Local energies of the spin-3/2 Ising ladder with unequal legs, and with a field along x

Each cell n ∈ ℤ has spins aₙ and bₙ of length 3/2 (ħ = 1), and

H = Σₙ [−aᶻₙaᶻₙ₊₁ + 0.5 bᶻₙbᶻₙ₊₁ + 2 aᶻₙbᶻₙ − 2.25 (aˣₙ + bˣₙ)].

Bound the ground-state energy per cell, e, by Barta's inequality with Jastrow functions.

Bounds are rounded outwards (lower ones down, upper ones and ⟨H⟩ up). Gaps come from the printed bounds.

No off-diagonal element in the z basis is positive. The ground state is then nonnegative, so for any ψ > 0, e is an average of the local energy Hψ/ψ per cell over configurations, and at least its minimum. For spins of length s and z component m, put ψ = φ Π √binomial(2s, s + m). A step from m to m ± 1 then contributes s ∓ m in place of a square root. A pattern lists the sites in the order a₁, b₁, a₂, … and repeats. Single and double arrows are m = ±½ and ±3/2.

For φ = 1 the local energy is −3.375 on ⇑⇑, −7.375 on ⇑↑, −10.375 on ⇑↓ and −12.375 on ⇑⇓, and a search of all patterns finds nothing lower than −12.375.

For φ = Πₙ u^((aᶻₙ)²) v^((bᶻₙ)²), lowering aᶻₙ multiplies φ by u^(−2aᶻₙ + 1); lowering bᶻₙ, by v^(−2bᶻₙ + 1) (with the values before the move).

pattern | local energy | at u = 3/2, v = 5/4
⇑⇑ | 3.375 − 3.375(u⁻² + v⁻²) | −0.2850
⇑↑ | −2.875 − 3.375u⁻² − 1.125v² | −6.1328
⇑↓ | −5.875 − 3.375u⁻² − 1.125v² | −9.1328
⇑⇓ | −5.625 − 3.375(u⁻² + v⁻²) | −9.2850
↑↓ | −5.125 − 1.125(v² + u²) | −9.4141
⇑↓⇑⇓ | −6 − 3.375u⁻² − 1.6875v⁻² − 0.5625v² | −9.45891
↑⇓↓⇑ | −4.625 − 3.375v⁻² − 1.125u² | −9.3163

Each piece of the local energy depends on at most three consecutive spins, so a configuration is a path through overlapping words, and the lowest is a cycle. The table shows a few, including the lowest from a search of them all, the pattern ⇑↓⇑⇓, so e ≥ −9.4590.

For φ = Πₙ u^((aᶻₙ)²) v^(2 aᶻₙbᶻₙ) w^((bᶻₙ)²) t^(2 bᶻₙaᶻₙ₊₁), lowering aᶻₙ multiplies φ by u^(−2aᶻₙ + 1) v^(−2bᶻₙ) t^(−2bᶻₙ₋₁); lowering bᶻₙ, by v^(−2aᶻₙ) w^(−2bᶻₙ + 1) t^(−2aᶻₙ₊₁).

pattern | local energy | at u = 23/18, v = 7/8, w = 21/19, t = 24/25
⇑⇑ | 3.375 − 3.375(u⁻²v⁻³t⁻³ + v⁻³w⁻²t⁻³) | −4.7739
⇑↑ | −0.625 − 3.375u⁻²v⁻¹t⁻¹ − 2.25v⁻³t⁻³ − 1.125v³w²t³ | −7.6966
⇑↓ | −3.625 − 3.375u⁻²vt − 1.125v⁻³w²t⁻³ − 2.25v³t³ | −9.0137
⇑⇓ | −5.625 − 3.375(u⁻²v³t³ + v³w⁻²t³) | −8.4877
⇑↑⇑⇓ | −4.125 − 1.6875(u⁻²v⁻¹t³ + u⁻²v³t⁻¹ + v³w⁻²t³) − 1.125v⁻³t⁻³ − 0.5625v³w²t³ | −9.0154
⇑↓⇑⇓ | −4.875 − 1.6875(u⁻²vt³ + u⁻²v³t + v³w⁻²t³) − 0.5625v⁻³w²t⁻³ − 1.125v³t³ | −8.9847
↑⇓↓⇑ | −2.375 − 3.375vw⁻²t⁻¹ − 2.25v³t⁻³ − 1.125u²v⁻³t³ | −9.02262

With words of three spins, the search finds no cycle below the pattern ↑⇓↓⇑, so e ≥ −9.0227.

For φ = Πₙ u^((aᶻₙ)²) v^(2 aᶻₙbᶻₙ) w^(2 aᶻₙaᶻₙ₊₁) t^((bᶻₙ)²), lowering aᶻₙ multiplies φ by u^(−2aᶻₙ + 1) v^(−2bᶻₙ) w^(−2aᶻₙ₋₁ − 2aᶻₙ₊₁); lowering bᶻₙ, by v^(−2aᶻₙ) t^(−2bᶻₙ + 1).

pattern | local energy | at u = 8/7, v = 6/7, w = 9/8, t = 10/9
⇑⇑ | 3.375 − 3.375(u⁻²v⁻³w⁻⁶ + v⁻³t⁻²) | −2.9901
⇑↑ | −0.625 − 3.375u⁻²v⁻¹w⁻⁶ − 2.25v⁻³ − 1.125v³t² | −6.5596
⇑↓ | −3.625 − 3.375u⁻²vw⁻⁶ − 1.125v⁻³t² − 2.25v³ | −8.3399
⇑⇓ | −5.625 − 3.375(u⁻²v³w⁻⁶ + v³t⁻²) | −8.1492
⇑↓⇑⇓ | −4.875 − 1.6875(u⁻²vw⁻⁶ + u⁻²v³w⁻⁶ + v³t⁻²) − 0.5625v⁻³t² − 1.125v³ | −8.4946
⇑⇓↑⇑ | −3.375 − 1.6875(u⁻²v³w⁻² + v⁻¹t⁻² + v³t⁻²) − 1.125v⁻³w⁻⁶ − 0.5625u²v³w⁶ | −8.2925
⇑⇓↑↑ | −3.125 − 1.6875(u⁻²v³w⁻² + v³t⁻²) − 1.125(v⁻¹w⁻⁶ + v⁻¹) − 0.5625(vt² + u²vw⁶) | −8.4604
⇑↑⇑⇓↑⇓ | −2.625 − 1.125(u⁻²v⁻¹w⁻⁴ + u⁻²v³w⁻⁴ + vt⁻² + v³t⁻²) − 0.75(v⁻³ + v³w⁻⁶) − 0.375(v³t² + u²v⁻³w⁶) | −8.2382

With words of five spins, the search finds no cycle below the pattern ⇑↓⇑⇓, so e ≥ −8.4946.

A matrix-product state of bond dimension 32 gives e ≤ −8.085. Each row below optimizes one factor for every product of z components of its type and of even degree. Distances count places in the order above. The factors printed above were simplified, so a row of the same type can do better. A gap is the distance to −8.085 as a fraction of |e| ≈ 8.085.

products | factors | e ≥ | gap | some lowest patterns | ⟨H⟩ in ψ | time
one site | 2 | −9.431 | 17% | ↑↓, ⇑↓⇑⇓, ↑⇓↓⇑ | −5.885 | 0.01 s
pairs, distance ≤ 1 | 4 | −9.014 | 11% | ⇑↓, ⇑↑⇑⇓, ⇑↓⇑⇓ | −7.269 | 0.02 s
pairs, distance ≤ 2 | 6 | −8.367 | 3.5% | ⇑↓, ⇑↓⇑⇓, ⇑⇓↑⇑ | −7.768 | 0.06 s
pairs, distance ≤ 3 | 8 | −8.329 | 3.0% | ⇑↓, ⇓↑, ⇑↓⇑⇓ | not computed | 0.6 s
degree ≤ 4, distance ≤ 1 | 10 | −8.805 | 8.9% | ⇑↓, ↑↓, ⇓↑ | −7.253 | 0.2 s
degree ≤ 4, distance ≤ 2 | 24 | −8.188 | 1.3% | ⇑↓, ⇓⇑, ⇓↑ | −7.849 | 5 s

So local energies and that state give −8.188 ≤ e ≤ −8.085. The lower bound comes from the optimized factors of the row “degree ≤ 4, distance ≤ 2”, by a separate certificate that is not printed. For comparison, locally translation-invariant density matrices on four spins give e ≥ −8.129 (0.7 s), a gap of 0.044, which is 2.3 times narrower than the 0.103 of local energies. Altogether, with those density matrices, −8.129 ≤ e ≤ −8.085.